The third electron miniband of an InAs/InP superlattice with eight layers in 36 nm

At zero in-plane momentum, an electron's envelope u(z) has H = −(d/dz) p (d/dz) + V, with p = (38.1/m) meV nm² for a relative mass m. These model layers repeat without end:

layer | material | d (nm) | V (meV) | m
1 | InP | 1.5 | 600 | 0.08
2 | InAs | 7 | 0 | 0.023
3 | InAs0.5P0.5 | 3.5 | 300 | 0.05
4 | InP | 3 | 600 | 0.08
5 | InAs | 8 | 0 | 0.023
6 | InAs0.5P0.5 | 2.5 | 300 | 0.05
7 | InP | 2.5 | 600 | 0.08
8 | InAs | 8 | 0 | 0.023

Enclose miniband 3 for all Bloch vectors, in meV.

All bounds are rounded outwards (lower ones down, upper ones up). Widths, gaps and percentages come from the printed bounds.

A free (Neumann) cut lets u jump, so it can only lower the levels. A hard (Dirichlet) one forces u = 0, and can only raise them. Neither leaves any dependence on the Bloch vector. Cutting all eight interfaces leaves boxes with levels V + p(jπ/d)², from j = 0 if free and j = 1 if hard. Here p ≈ 476.3, 1656.5, 762.0, 476.3, 1656.5, 762.0, 476.3, 1656.5 and pπ²/d² ≈ 2089, 333.7, 613.9, 522.3, 255.5, 1203, 752.1, 255.5. Rounded outwards, the free levels start 0, 0, 0, 255 and the hard ones 256, 256, 334, 914.

Cutting through the middles of layers 1, 4 and 7 leaves three wells.

between layers | lowest free levels ≥ | lowest hard levels ≤
1 and 4 | 82.108, 366.620 | 108.862, 433.148
4 and 7 | 79.195, 337.441 | 84.300, 366.163
7 and 1 | 71.687, 350.028 | 104.226, 467.430

Sorted, these put miniband 3 in [82.108, 108.862] and miniband 4 above 337.441, which proves a gap between them.

Each level is certified by a count. A layer's solution with end values u and w gives ⟨H − E⟩ = a(u² + w²) − 2buw, where q = √(|E − V|/p), a = pq cot qd and b = pq/sin qd (hyperbolic if E < V). Adding these forms gives an exact Schur complement, a cyclic matrix in which neighbouring interfaces couple by −b (the last by +b if u is antiperiodic). So the levels below E number Σ ⌊qd/π⌋, over layers with E > V, plus that matrix's negative pivots (Wittrick–Williams).

By Floquet theory the bottom of miniband 3 is the third periodic level. At E = 104.521, with p and q unrounded in the later columns:

layer | E − V | q | qd | a | b
1 | −495.479 | 1.0200 | 1.530 | 533.5653 | 220.7262
2 | 104.521 | 0.2512 | 1.758 | −78.9626 | 423.5285
3 | −195.479 | 0.5065 | 1.773 | 408.8823 | 135.0176
4 | −495.479 | 1.0200 | 3.060 | 487.9101 | 45.6552
5 | 104.521 | 0.2512 | 2.010 | −195.2466 | 459.6330
6 | −195.479 | 0.5065 | 1.266 | 452.5789 | 236.3740
7 | −495.479 | 1.0200 | 2.550 | 491.7293 | 76.3270
8 | 104.521 | 0.2512 | 2.010 | −195.2466 | 459.6330

From the interface before layer 1, the diagonal is 338.3187, 454.6027, 329.9197, 896.7924, 292.6635, 257.3323, 944.3082, 296.4827 and the corner entry −459.6330. These rounded entries have pivots 338, 311, −248, 970, 291, −470, 1063, 0.039, of the same signs as the exact ones, so the count is 0 + 2 = 2 and the bottom is above 104.521.

The top of miniband 3 is the third antiperiodic level. At E = 104.582:

layer | E − V | q | qd | a | b
1 | −495.418 | 1.0199 | 1.530 | 533.5419 | 220.7355
2 | 104.582 | 0.2513 | 1.759 | −79.2069 | 423.6934
3 | −195.418 | 0.5064 | 1.772 | 408.8316 | 135.0361
4 | −495.418 | 1.0199 | 3.060 | 487.8809 | 45.6610
5 | 104.582 | 0.2513 | 2.010 | −195.6014 | 459.8938
6 | −195.418 | 0.5064 | 1.266 | 452.5369 | 236.3919
7 | −495.418 | 1.0199 | 2.550 | 491.7009 | 76.3344
8 | 104.582 | 0.2513 | 2.010 | −195.6014 | 459.8938

From the interface before layer 1, the diagonal is 337.9405, 454.3350, 329.6247, 896.7125, 292.2795, 256.9355, 944.2378, 296.0995 and the corner entry 459.8938. These rounded entries have pivots 338, 310, −249, 970, 290, −472, 1063, −0.020, of the same signs as the exact ones, so the count is 0 + 3 = 3 and the top is below 104.582.

Bisecting on the same count gives the levels for each choice of cut:

cut at | bottom ≥ | top ≤ | excess over the last row's width | time
every interface | 0 | 334 | 5.6×10⁵% | –
every barrier | 82.108 | 108.862 | 4.5×10⁴% | 0.6 s
middle of layer 1 only | 82.4 | 108.8 | 4.4×10⁴% | 0.1 s on average
middle of layer 2 only | 88 | 344 | 4.3×10⁵% | –
middle of layer 3 only | 98.2 | 113.5 | 2.6×10⁴% | –
middle of layer 4 only | 104.481 | 104.610 | 116% | –
middle of layer 5 only | 86 | 320 | 3.9×10⁵% | –
middle of layer 6 only | 104.480 | 104.582 | 71% | –
middle of layer 7 only | 102.83 | 106.64 | 6282% | –
middle of layer 8 only | 87 | 346 | 4.3×10⁵% | –
no cut | 104.5219 | 104.5816 | – | 0.1 s

The free cut in layer 1 loses about 22 at the bottom. Adding γu² just after it and subtracting γu² just before it changes nothing in the uncut crystal, but makes the bound 101.5898 at γ = 1400, 104.4974 at γ = 2700 and 101.5786 at γ = 5500 meV nm. These γ are chosen from the uncut crystal's edge state, as about half, once and twice its p(du/dz)/u ≈ 2731 there.

With no cut, the bottom is also at most 104.5220 and the top at least 104.5815, so the width lies in [0.0595, 0.0597]. Miniband 2 ends in [81.9778, 81.9779], so the gap below lies in [22.5440, 22.5442]. Miniband 4 starts in [346.0997, 346.0998], so the gap above lies in [241.5181, 241.5183].